The best shape of cluster for the depleted Kondo model on the diamond lattice at n = 1

Spin-½ electrons move on an infinite three-dimensional lattice with sites A and B in each cell. Each site i of kind A also has a localized spin ½, labelled i′. Each cell's bonds, with the far end's cell offset in brackets, are A–B, B–A(1,0,0), B–A(0,1,0), B–A(0,0,1). Each site has four bonds.

  H = −Σ_bonds t T_ij + Σ_sites J_K S_i·S_i′,

with T_ij = Σ_σ (c†_iσ c_jσ + h.c.) and S_i the spin at i. Here t = 1; J_K = −8 on A; J_K = 0 on B. There is n = 1 electron per site, and e is the ground-state energy per site.

Which of these clusters of four sites gives the highest lower bound on e? Sites are named by position, so B100 is site B of cell (1,0,0).
  (a) A001 B001 B010 A011
  (b) A000 B000 A001 A010
  (c) B001 B010 A011 B011

Bounds are rounded outwards (lower ones down, upper ones up). Gaps come from the printed numbers.

Averaging a ground state over the lattice's symmetries keeps its energy and gives equivalent terms equal means. So if a cluster operator h has the same total coefficient, for each type of term, as one cell of H, then 2e = ⟨h⟩, which is at least the lowest level λ of h over all sectors of particle number and Sᶻ. Particle–hole symmetry makes a chemical potential unnecessary. A cluster's means refer to the lowest state of h, or to a mixture if there are several. A cell has four bonds, so with the sites numbered as listed, equal weights are:
cluster | bonds | shape | weight of a bond | of a site (A, B)
(a) | 12 24 34 | path | 4/3 | 1/2, 1/2
(b) | 12 23 24 | star | 4/3 | 1/3, 1
(c) | 13 23 34 | star | 4/3 | 1, 1/3

Upper bounds come from trial states. Uncorrelated sites, filled at random so as to minimize just the on-site terms, have energy −1. A Fermi sea among frozen local spins (a net spin of 0.25 per site) gives e ≤ −2.1101. Separate rods holding 5/8 of the bonds, in matrix-product states of bond dimension 50, give e ≤ −1.8745. A gap is the distance from a lower bound to −2.1101, relative to the energy −1 + 2.1101 = 1.1101 gained over the uncorrelated sites.

N lists the particle numbers in one optimal mixture, with uncertified probabilities.
cluster | equal weights | optimized weights | gap | N | seconds
(a) | −3.2999 | −3.1356 | 92% | 4 | 0.2
(b) | −3.0108 | −3.0108 | 81% | 4 | <0.1
(c) | −2.6541 | −2.6541 | 49% | 2 (0.066), 3 (0.267), 4 (0.333), 5 (0.267), 6 (0.067) | <0.1

Cluster (c) is best either way. Reweighting helps (a) most, by 0.1643.

The weights of (a) round to
  h = −2 T_24 − 2 T_34 − 8 S_4·S_4′.
With 0, 1, 2, … electrons the lowest levels are about 0.00, −4.00, −6.271, −6.271, −6.271, −6.271, −6.271, −4.00, 0.00. The proved minimum gives e ≥ −6.2711/2 ≥ −3.1356.

For (c) the weights round to
  h = −4(T_13 + T_23 + T_34)/3 − 8 S_3·S_3′.
The levels are about 0.00, −3.52, −5.308, −5.308, −5.308, −5.308, −5.308, −3.52, 0.00. The proved minimum gives e ≥ −5.3082/2 = −2.6541.

The gap 0.5440 of (c) splits among the terms of H by the difference of their uncertified means:
term | coefficient per site | mean in the bound | in the best trial state | part of the gap
T_ij | −2 | 1.0601 | 0.7873 | 0.546
S_i·S_i′ on A | −4 | 0.1335 | 0.1339 | −0.002

Two shapes can share H, each adding its own λ. Pairing (c) with (a) or (b) gains nothing at this precision.

Result: −2.6541 ≤ e ≤ −2.1101, a gap of 49%. The lower bound comes from cluster (c), as worked above.

With J_K tripled, the optimized bounds become (a) −4.4087, (b) −4.5657 and (c) −4.0209, so the lead is unchanged.